Ising model on the square lattice, with J₁, J₂, J₅ and J₆

The infinite square lattice consists of the integer points (x, y), with metric R² = x² + y². Each site has a spin σ = ±1, and H = Σ J σᵢσⱼ, counting each pair once, with couplings labelled by symmetry class.

class | R² | example | pairs per site
1 | 1 | (0,0) to (1,0) | 2
2 | 2 | (0,0) to (1,1) | 2
5 | 8 | (0,0) to (2,2) | 2
6 | 9 | (0,0) to (3,0) | 2

Bound the ground-state energy per site, E₀, for (J₁, J₂, J₅, J₆) = (4, 3, 1, 1), (−5, −2, 4, −1), (4, −1, 1, −2) and (6, 2, 1, −1).

With spatial averages C = ⟨σᵢσⱼ⟩, the energy per site is E = 2J₁C₁ + 2J₂C₂ + 2J₅C₅ + 2J₆C₆. An inequality that holds in every state of a small cluster can be averaged over all the cluster's symmetry images. That makes it a linear constraint on these moments in any configuration, periodic or not. Below, a, b, c, … are the values on a cluster's sites, in order, and brackets give the classes of their pairs. Each step adds a constraint that the last optimum violates, and minimizes E again. The steps were picked from a wider search, with the final certificate known.

For (4, 3, 1, 1), E = 8C₁ + 6C₂ + 2C₅ + 2C₆. Term by term, E ≥ −18 at the moments (C₁, C₂, C₅, C₆) = (−1, −1, −1, −1).
On the right triangle a (0,0), b (1,0), c (0,1) [ab, ac in class 1; bc in 2], ⟨(a+b+c)²⟩ = 3 + 4C₁ + 2C₂ ≥ 1, as the sum is odd, so L₁ = 1 + 2C₁ + C₂ ≥ 0. It was −2 at the last optimum; now linear programming gives E ≥ −10 at (0, −1, −1, −1).
On the straight row a (0,0), b (1,1), c (2,2) [ab, bc in 2; ac in 5], (a+b+c)² ≥ 1 gives L₂ = 1 + 2C₂ + C₅ ≥ 0. It was −2; now E ≥ −8 at (−1/2, 0, −1, −1).
On a (2,1), b (3,0), c (0,0), d (0,3) [ab in 2; da in 5; bc, cd in 6], one of a = b, b ≠ c, c ≠ d, d ≠ a must fail. Their failure rates obey (1 − C₂)/2 + 2(1 + C₆)/2 + (1 + C₅)/2 ≥ 1, or L₃ = 2 − C₂ + C₅ + 2C₆ ≥ 0. It was −1; now E ≥ −22/3 at (−1/3, −1/3, −1/3, −1).
The certificate is E + 22/3 = 4L₁ + (4/3)L₂ + (2/3)L₃ + (2/3)(1 + C₆), in which no term is negative. From above, a search of periodic cells suggests σ = −1 only where 3x + y ≡ 0, 1, 2 mod 6 (6-site cell). Per cell 8 of 12, 8 of 12, 8 of 12 and 12 of 12 pairs are antiparallel, which matches the optimum, so E₀ = −22/3.
Relative to the ordering energy (a uniformly random configuration’s energy minus this one’s), 22/3, the gap went 145%, 36%, 9.1%, 0, and dropping one constraint reopens it to 91% (L₁), 36% (L₂) or 9.1% (L₃). The simpler choice of σ = −1 only where 2x + y ≡ 0, 1 mod 4 (4-site cell) has moments (−1/2, 0, −1, −1/2), so the certificate's nonzero term is 1 + C₆ = 1/2, and it lies (2/3)·(1/2) = 1/3 above the lower bound.

For (−5, −2, 4, −1), E = −10C₁ − 4C₂ + 8C₅ − 2C₆. With L₁ to L₃, E ≥ −24 at (1, 1, −1, 1).
On the sites of L₂, (a−b+c)² ≥ 1 gives L₄ = 1 − 2C₂ + C₅ ≥ 0. It was −2; now E ≥ −20 at (1, 0, −1, 1).
On the sites of L₁, (b+c−a)² ≥ 1 gives L₅ = 1 − 2C₁ + C₂ ≥ 0. It was −1; now E ≥ −15 at (1/2, 0, −1, 1).
On the sites of L₃, one of a = b, b = c, c = d, d ≠ a must fail. Their failure rates obey (1 − C₂)/2 + 2(1 − C₆)/2 + (1 + C₅)/2 ≥ 1, or L₆ = 2 − C₂ + C₅ − 2C₆ ≥ 0. It was −1; now E ≥ −14 at (1/2, 0, −1, 1/2).
The certificate is E + 14 = 4L₄ + 5L₅ + L₆ + 3(1 + C₅). Take σ = −1 only where y ≡ 0, 1 mod 4 (4-site cell). Per cell 2 of 8, 4 of 8, 8 of 8 and 2 of 8 pairs are antiparallel, which matches the optimum, so E₀ = −14.
Relative to the ordering energy, 14, the gap went 71%, 43%, 7.1%, 0, and dropping one constraint reopens it to 57% (L₄), 36% (L₅) or 7.1% (L₆). For general couplings the multipliers are (J₆ − J₁ − 2J₂)/2 on L₄, −J₁ on L₅, −J₆ on L₆ and (J₁ + 2J₂ + 4J₅ + J₆)/2 on (1 + C₅). Varying J₂ alone, the proof holds for −5 ≤ J₂ ≤ 2. Below −5 the structure is beaten by σ = +1 everywhere, with moments (1, 1, 1, 1).

For (4, −1, 1, −2), E = 8C₁ − 2C₂ + 2C₅ − 4C₆. With L₁ to L₆, E ≥ −12 at (−1, 1, 1, 1).
On the straight row a (2,0), b (−1,0), c (0,0), d (1,0) [bc, cd, da in 1; ab in 6], one of a = b, b ≠ c, c ≠ d, d ≠ a must fail. Their failure rates obey (1 − C₆)/2 + 3(1 + C₁)/2 ≥ 1, or L₇ = 2 + 3C₁ − C₆ ≥ 0. It was −2; now E ≥ −8 at (−1/2, 0, −1, 1/2).
On a (1,0), b (−2,0), c (0,2), d (2,0) [da in 1; bc, cd in 5; ab in 6], one of a = b, b ≠ c, c ≠ d, d ≠ a must fail. Their failure rates obey (1 − C₆)/2 + 2(1 + C₅)/2 + (1 + C₁)/2 ≥ 1, or L₈ = 2 + C₁ + 2C₅ − C₆ ≥ 0. It was −1; now E ≥ −84/11 at (−5/11, 3/11, −5/11, 7/11).
On (0,0), (3,1), (1,3) [bc in 5; ab, ac in a further class 7, with R² = 10], (a+b+c)² ≥ 1 gives 1 + C₅ + 2C₇ ≥ 0. On a (0,0), b (3,0), c (0,1), d (3,1), e (1,2) [ac, bd in 1; ce in 2; ae, de in a further class 4, with R² = 5; be in 5; ab, cd in 6; ad, bc in 7], ⟨(b+d+e−a−c)²⟩ = 5 + 4C₁ − 2C₂ + 2C₅ − 4C₆ − 4C₇ ≥ 1, so 2 + 2C₁ − C₂ + C₅ − 2C₆ − 2C₇ ≥ 0. Adding these two cancels C₇ and leaves L₉ = 3 + 2C₁ − C₂ + 2C₅ − 2C₆ ≥ 0. It was −4/11; now E ≥ −52/7 at (−3/7, 3/7, −1/7, 5/7).
On (0,0), (1,0), (3,0) [ab in 1; bc in a further class 3, with R² = 4; ac in 6], (a+b−c)² ≥ 1 gives 1 + C₁ − C₆ − C₃ ≥ 0. On the centred square a (0,0), b (2,0), c (1,1), d (0,2), e (2,2) [ac, bc, cd, ce in 2; ab, ad, be, de in 3; ae, bd in 5], ⟨(a+b−c+d+e)²⟩ = 5 − 8C₂ + 4C₅ + 8C₃ ≥ 1, so 1 − 2C₂ + C₅ + 2C₃ ≥ 0. Adding these two with weights 2 and 1 cancels C₃ and leaves L₁₀ = 3 + 2C₁ − 2C₂ + C₅ − 2C₆ ≥ 0. It was −2/7; now E ≥ −22/3 at (−1/2, 1/3, −1/3, 1/2).
The certificate is E + 22/3 = (1/3)L₄ + 2L₇ + (2/3)L₉ + (1/3)L₁₀. Take σ = −1 only where 4x − y ≡ 0, 1, 3, 5, 8, 10 mod 12 (12-site cell). Per cell 18 of 24, 8 of 24, 16 of 24 and 6 of 24 pairs are antiparallel, which matches the optimum, so E₀ = −22/3.
Relative to the ordering energy, 22/3, the gap went 64%, 9.1%, 4.1%, 1.3%, 0, and dropping one constraint reopens it to 4.9% (L₄), 9.1% (L₇), 2.3% (L₉) or 1.3% (L₁₀). As C₅ = −1/3 + (1/3)L₄ + (2/3)L₉ − (2/3)L₁₀, any configuration within ε of E₀ has −1/3 − 2ε ≤ C₅ ≤ −1/3 + ε.

For (6, 2, 1, −1), E = 12C₁ + 4C₂ + 2C₅ − 2C₆. With L₁ to L₁₀, E ≥ −8 at (−3/5, 1/5, −3/5, 1/5).
On a (0,0), b (1,0), c (2,0), d (0,1), e (0,2) [ab, ad, bc, de in 1; bd in 2; ac, ae in 3; be, cd in 4; ce in 5], ⟨(a+b+c+d+e)²⟩ = 5 + 8C₁ + 2C₂ + 2C₅ + 4C₃ + 4C₄ ≥ 1, so 2 + 4C₁ + C₂ + C₅ + 2C₃ + 2C₄ ≥ 0. On a (0,−2), b (−2,0), c (0,0), d (1,0), e (0,1) [cd, ce in 1; de in 2; ac, bc in 3; ad, be in 4; ab in 5; ae, bd in 6], ⟨(c+d+e−a−b)²⟩ = 5 + 4C₁ + 2C₂ + 2C₅ − 4C₆ − 4C₃ − 4C₄ ≥ 1, so 2 + 2C₁ + C₂ + C₅ − 2C₆ − 2C₃ − 2C₄ ≥ 0. Adding these two cancels C₃ and C₄ and leaves 4 + 6C₁ + 2C₂ + 2C₅ − 2C₆ ≥ 0, or L₁₁ = 2 + 3C₁ + C₂ + C₅ − C₆ ≥ 0. It was −2/5; now E ≥ −22/3 at (−2/3, 1/3, −1/3, 0).
The certificate is E + 22/3 = 3L₁ + (1/3)L₄ + (1/3)L₇ + (5/3)L₁₁. Take σ = −1 only where 3x + 2y ≡ 0, 1, 2 mod 6 (6-site cell). Per cell 10 of 12, 4 of 12, 8 of 12 and 6 of 12 pairs are antiparallel, which matches the optimum, so E₀ = −22/3.
Relative to the ordering energy, 22/3, the gap went 9.1%, 0, and dropping one constraint reopens it to 64% (L₁), 3.6% (L₄), 2.3% (L₇) or 9.1% (L₁₁). For general couplings the multipliers are J₁ + 3J₆ on L₁, (J₁ − 2J₂ + 2J₅ + 3J₆)/3 on L₄, (J₁ − 2J₂ − 4J₅ − 3J₆)/3 on L₇ and (2J₂ + 4J₅ − J₁ − 3J₆)/3 on L₁₁. Varying J₆ alone, the proof holds for −4/3 ≤ J₆ ≤ −2/3. Above −2/3 the structure is beaten by σ = −1 only where 2x + y ≡ 0, 1 mod 4 (4-site cell), with moments (−1/2, 0, −1, −1/2).

The searches whose results were kept took 0.8 s.